A two-dimensional exciton moving across a magnetic field

An electron and a hole with mass ratio m_h/m_e = 1 have pseudomomentum K = 0.125 across a field B = 0.5, which puts their guiding centres K/B = 0.25 apart. In units with reduced mass and Coulomb coupling 1, their relative motion has H = ½p² + 0.03125(x − 0.25)² + 0.03125y² − 1/r. Enclose E, the lowest level with odd parity under y → −y, in the 2D continuum.

Bounds, including intermediate ones, are rounded outwards (lower ones down, upper ones up), and each ε up to which W ≥ 0 is proved is rounded down. Gaps and percentages come from the printed numbers.

Expanded, H = H₀ − 1/r with H₀ = ½p² + 0.03125r² − (1/64)x + 1/512. Its normal modes have Ω = 0.25 along x; Ω = 0.25 along y, with one quantum of 0.25 for the odd parity. So its spectrum in the sector starts at E₀ = 0.5.

Dropping the harmonic terms leaves the Coulomb level n = 3/2, so E ≥ −2/9. Giving 0.345p² to the attraction puts its level n = 3/2 at −(2/9)/0.69. Then H₀ − 0.345p² starts at 0.5·√0.31 ≥ 0.2783. Together, E ≥ −0.0438. From above, the trial function r e^(−λr) with n, abs(m) = 3/2, 1 has ⟨H⟩ = 0.5λ² − (2/3)λ + 1/512 + (5/32)/λ², and λ = 0.99 gives E ≤ −0.0085.

To prove E ≥ ε, show that H − ε has no negative eigenvalue. For a share t of the kinetic energy, write H − ε = [t(p² + λ²)/2 − 1/r] + W. The bracket is diagonal in the Sturmians, which are Coulomb functions with the common exponent λ and ⟨1/r⟩ = 1. Its entries are tλn − 1, with n = radial nodes + |m| + ½, so only the first few are negative. If W ≥ 0, then W ≥ WP(PWP)⁻¹PW for any projector P (Aronszajn), and with P on a few Sturmians that leaves a finite matrix. For one function φ, with w = ⟨s, Wφ⟩ on each Sturmian s, the determinant changes sign, so that one negative eigenvalue is lifted, if ⟨φ, Wφ⟩ + Σw²/(tλn − 1) < 0. Sturmians left out of a table have w = 0.

Take t = 0.58, λ = 1.1 and ε = −0.0269. Then H₀ − 0.29p² starts at 0.5·√0.42 ≥ 0.32403. That is at least ε + tλ²/2 = 0.324, so W ≥ 0. For the single Sturmian φ with n, abs(m) = 3/2, 1,
  Wφ = [0.693/r − 0.576146875 + 0.03125r² − (1/64)x]φ.
The table has each operator's element between s and φ at λ = 1. By scaling, w is their sum with the weights −0.576146875/1.1 ≈ −0.52377, 0.03125/1.1³ ≈ 0.023479 and −0.015625/1.1² ≈ −0.012913, plus 0.693 for s = φ.
s (n, abs(m)) | overlap | r² | x | w | tλn − 1 | w²/(tλn − 1)
3/2, 1 | 3/2 | 15/2 | 0 | 0.08344 | −0.043 | −0.1619
5/2, 1 | −√3/2 | −15√3/2 | 0 | 0.1486 | 0.595 | 0.03711
5/2, 2 | 0 | 0 | 5√3/4 | −0.02796 | 0.595 | 0.001314
7/2, 1 | 0 | 15√6/4 | 0 | 0.2157 | 1.233 | 0.03773
7/2, 2 | 0 | 0 | −√15/4 | 0.01250 | 1.233 | 1.3e-4
9/2, 1 | 0 | −3√10/4 | 0 | −0.05569 | 1.871 | 0.001658
The last column and ⟨φ, Wφ⟩ = 0.08344 add up to −5.2e-4 < 0. That lifts the bracket's only negative entry, so E ≥ −0.0269.

Now P takes all Sturmians with n ≤ N. The upper bound is Rayleigh–Ritz's in the same shells, with its own λ, and both are checked in interval arithmetic.
N | functions | λ | t | lower | upper | gap/binding | seconds, given λ
3/2 | 1 | 1.1 | 0.58 | −0.0269 | −0.008 | 0.036 | 0.03
5/2 | 3 | 1.5 | 0.3748 | −0.02650 | −0.0224 | 0.0078 | 0.05
7/2 | 6 | 1.8 | 0.2783 | −0.02623 | −0.02523 | 0.0019 | 0.05
11/2 | 15 | 1.2 | 0.5181 | −0.0259699 | −0.025916 | 1.0e-4 | 0.06
15/2 | 28 | 1.5 | 0.3745 | −0.0259666 | −0.0259605 | 1.2e-5 | 0.04
21/2 | 55 | 2.5 | 0.1553 | −0.02596251 | −0.02596234 | 3.2e-7 | 0.09
The binding energy obeys 0.52596234 ≤ E₀ − E ≤ 0.52596251, and relative gaps use its lower end. The earlier lower bounds fall short of the best upper one by 37% (free atom), 3.4% (shared kinetic energy) and 0.18% (one-function projection).

Perturbation theory from −2/9 adds 181/512 at first order, and −0.8829 (|m| = 1) and −0.004249 (|m| = 2) at second order. Its total, −0.756, is below the best lower bound by 139% of the binding energy.

Keeping only the lowest angular momenta, at N = 15/2 and the same λ, with t searched afresh:
max abs(m) | its weight in ψ at N = 21/2 (uncertified) | lower | upper
1 | 0.9983 | −0.026014 | −0.02529
2 | 0.0016 | −0.0259667 | −0.0259594
3 | 1.5e-6 | −0.0259666 | −0.0259605
4 | 1.1e-9 | −0.0259666 | −0.0259605
5 | <1e-12 | −0.0259666 | −0.0259605

At N = 15/2 and λ = 1.5, a small t leaves more Sturmians with tλn < 1, and a large t makes W ≥ 0 fail sooner:
t | 1/(tλ) | W ≥ 0 is proved up to ε = | lower
0.04 | 16.7 | 0.4448 | none found
0.09 | 7.41 | 0.3757 | −0.02641
0.2 | 3.33 | 0.2222 | −0.025996
0.3745 | 1.78 | −0.0259 | −0.0259666
0.68 | 0.980 | −0.4822 | −0.483

The best Ritz function's moments (uncertified), with the first trial's in brackets, are ⟨1/r⟩ ≈ 0.632 (0.660), ⟨x²⟩ ≈ 1.17 (1.28), ⟨y²⟩ ≈ 3.47 (3.83) and ⟨x⟩ ≈ 0.0853 (0).

Other levels, bounded the same way:
sector | level | lower | upper | level − E ≥ | ≤
even in y | 1 | −1.98650 | −1.98648 | −1.96054 | −1.96051

Varying K/B, which leaves E₀ the same:
K/B | binding at least | at most
0.025 | 0.52723 | 0.52724
0.15 | 0.52678 | 0.52680
0.25 | 0.52596 | 0.52597
0.325 | 0.52507 | 0.52508